A rational local energy for a quadratic-plus-quartic potential in four dimensions

(a) A particle in four dimensions has H = −∇² + V with V = 4r⁴ − r² (ħ²/2m = 1). E₀ is its lowest energy with angular momentum ℓ = 2. Bound E₀ by Barta's inequality, with a polynomial factor in the positive function, and by a trial state.
(b) As in (a), with ℓ = 3.

Bounds are rounded outwards (lower ones down, upper ones up). Gaps and percentages come from the rounded numbers as printed.

(a) Writing ψ = r²Yf(r), with Y a spherical harmonic, makes f a radial function in 8 dimensions, with ∇²f = f″ + 7f′/r and weight r⁷.

If f > 0 and U = Hf/f, the energy of any gf is ∫f²(g′² + Ug²) with the same weight, so E₀ ≥ inf U.

Take f = φ = e^(−3r²/2). Then
  f′/φ = −3r
  ∇²f/φ = 9r² − 24
  U = 4r⁴ − 10r² + 24
  U − 71/4 = 4r⁴ − 10r² + 25/4 = 4(r² − 5/4)² ≥ 0
so E₀ ≥ 71/4 = 17.75.

Take f = (1 + 5r²/6)φ with φ = e^(−2r²). Then
  f′/φ = −10r³/3 − 7r/3
  ∇²f/φ = 40r⁴/3 − 24r² − 56/3
  U = (10r⁶/3 − 61r⁴/6 + 23r² + 56/3)/(1 + 5r²/6)
  (5r² + 6)(U − 92/5) = 20r⁶ − 61r⁴ + 46r² + 8/5 = 20r²(r² − 31/20)² + (r² − 41/40)² + 879/1600 ≥ 0
so E₀ ≥ 92/5 = 18.4.

Take f = (1 + r² + 2r⁴/3)φ with φ = e^(−19r²/8). Then
  f′/φ = −19r⁵/6 − 25r³/12 − 11r/4
  ∇²f/φ = 361r⁶/24 − 1349r⁴/48 − 373r²/48 − 22
  U = (8r⁸/3 − 281r⁶/24 + 1493r⁴/48 + 325r²/48 + 22)/(1 + r² + 2r⁴/3)
  (2r⁴ + 3r² + 3)(U − 761/40) = 8r⁸ − 281r⁶/8 + 4421r⁴/80 − 2941r²/80 + 357/40 = (r² − 3/2)²[8(r² − 89/128)² + 25/6144] + (121/7680)(r² − 81/22)² ≥ 0
so E₀ ≥ 761/40 = 19.025.

Upper bound. The mean energy of any trial state is at least E₀. The state f = e^(−ar²/2) has ⟨rⁿ⁺²⟩/⟨rⁿ⟩ = (n + 8)/(2a), and kinetic energy 4a. So ⟨H⟩ = 4a + 80/a² − 4/a, which has a minimum near a = 3.32, and a = 7/2 gives E₀ ≤ 14 + 320/49 − 8/7 = 950/49 < 19.388.

A more flexible state does better. Take f = (1 + 7r²/5)φ with φ = e^(−21r²/10), so that f′/φ = −147r³/25 − 7r/5. Averaging over the normalized φ², ⟨rⁿ⁺²⟩/⟨rⁿ⟩ = 5(n + 8)/42, so ⟨r²⟩ = 20/21, ⟨r⁴⟩ = 500/441, ⟨r⁶⟩ = 5000/3087 and ⟨r⁸⟩ = 25000/9261. Then
  norm = ⟨49r⁴/25 + 14r²/5 + 1⟩ = 20/9 + 8/3 + 1 = 53/9
  kinetic = ⟨21609r⁶/625 + 2058r⁴/125 + 49r²/25⟩ = 56 + 56/3 + 28/15 = 1148/15
  potential = ⟨196r⁸/25 + 231r⁶/25 + 6r⁴/5 − r²⟩ = 4000/189 + 2200/147 + 200/147 − 20/21 = 48340/1323
and E₀ ≤ (1148/15 + 48340/1323)/(53/9) < 19.201.

So 19.025 ≤ E₀ ≤ 19.201, a gap of 0.92% of the height above the bottom of the well (19.2). Numerically (uncertified) E₀ ≈ 19.1824. On the same scale the lower bounds 17.750, 18.400 and 19.025 miss it by 7.5%, 4.1% and 0.82%, and the upper bounds 19.388 and 19.201 by 1.1% and 0.097%.

(b) Writing ψ = r³Yf(r), with Y a spherical harmonic, makes f a radial function in 10 dimensions, with ∇²f = f″ + 9f′/r and weight r⁹.

Take f = φ = e^(−7r²/4). Then
  f′/φ = −7r/2
  ∇²f/φ = 49r²/4 − 35
  U = 4r⁴ − 53r²/4 + 35
  U − 24 = 4r⁴ − 53r²/4 + 11 = 4(r² − 53/32)² + 7/256 ≥ 0
so E₀ ≥ 24.

Take f = (1 + 2r²/3)φ with φ = e^(−2r²). Then
  f′/φ = −8r³/3 − 8r/3
  ∇²f/φ = 32r⁴/3 − 64r²/3 − 80/3
  U = (8r⁶/3 − 22r⁴/3 + 61r²/3 + 80/3)/(1 + 2r²/3)
  (2r² + 3)(U − 124/5) = 8r⁶ − 22r⁴ + 57r²/5 + 28/5 = 8r²(r² − 3/2)² + 2(r² − 33/20)² + 31/200 ≥ 0
so E₀ ≥ 124/5 = 24.8.

Take f = (1 + 9r²/10 + 4r⁴/5)φ with φ = e^(−5r²/2). Then
  f′/φ = −4r⁵ − 13r³/10 − 16r/5
  ∇²f/φ = 20r⁶ − 99r⁴/2 + 2r²/5 − 32
  U = (16r⁸/5 − 86r⁶/5 + 263r⁴/5 − 7r²/5 + 32)/(1 + 9r²/10 + 4r⁴/5)
  (8r⁴ + 9r² + 10)(U − 1021/40) = 32r⁸ − 172r⁶ + 1609r⁴/5 − 9749r²/40 + 259/4 = 32(r⁴ − 43r²/16 + 17/12)² + (1/120)(r² − 7/2)² + 613/1440 ≥ 0
so E₀ ≥ 1021/40 = 25.525.

Upper bound. Take f = φ = r^(2/3) e^(−2r²), so that f′/φ = 2/(3r) − 4r. Averaging over the normalized φ², ⟨rⁿ⁺²⟩/⟨rⁿ⟩ = (3n + 34)/24, so ⟨1/r²⟩ = 6/7, ⟨r²⟩ = 17/12 and ⟨r⁴⟩ = 85/36. Then
  kinetic = ⟨16r² − 16/3 + 4/(9r²)⟩ = 68/3 − 16/3 + 8/21 = 124/7
  potential = ⟨4r⁴ − r²⟩ = 85/9 − 17/12 = 289/36
and E₀ ≤ 124/7 + 289/36 = 6487/252 < 25.743.

A more flexible state does better. Take f = (1 + 9r²/4)φ with φ = e^(−9r²/4), so that f′/φ = −81r³/8. Averaging over the normalized φ², ⟨rⁿ⁺²⟩/⟨rⁿ⟩ = (n + 10)/9, so ⟨r²⟩ = 10/9, ⟨r⁴⟩ = 40/27, ⟨r⁶⟩ = 560/243 and ⟨r⁸⟩ = 8960/2187. Then
  norm = ⟨81r⁴/16 + 9r²/2 + 1⟩ = 15/2 + 5 + 1 = 27/2
  kinetic = ⟨6561r⁶/64⟩ = 945/4
  potential = ⟨81r⁸/4 + 207r⁶/16 − r⁴/2 − r²⟩ = 2240/27 + 805/27 − 20/27 − 10/9 = 2995/27
and E₀ ≤ (945/4 + 2995/27)/(27/2) = 37495/1458 < 25.717.

So 25.525 ≤ E₀ ≤ 25.717, a gap of 0.74% of the height above the bottom of the well (25.8). Numerically (uncertified) E₀ ≈ 25.6979. On the same scale the lower bounds 24.000, 24.800 and 25.525 miss it by 6.6%, 3.5% and 0.67%, and the upper bounds 25.743 and 25.717 by 0.17% and 0.074%.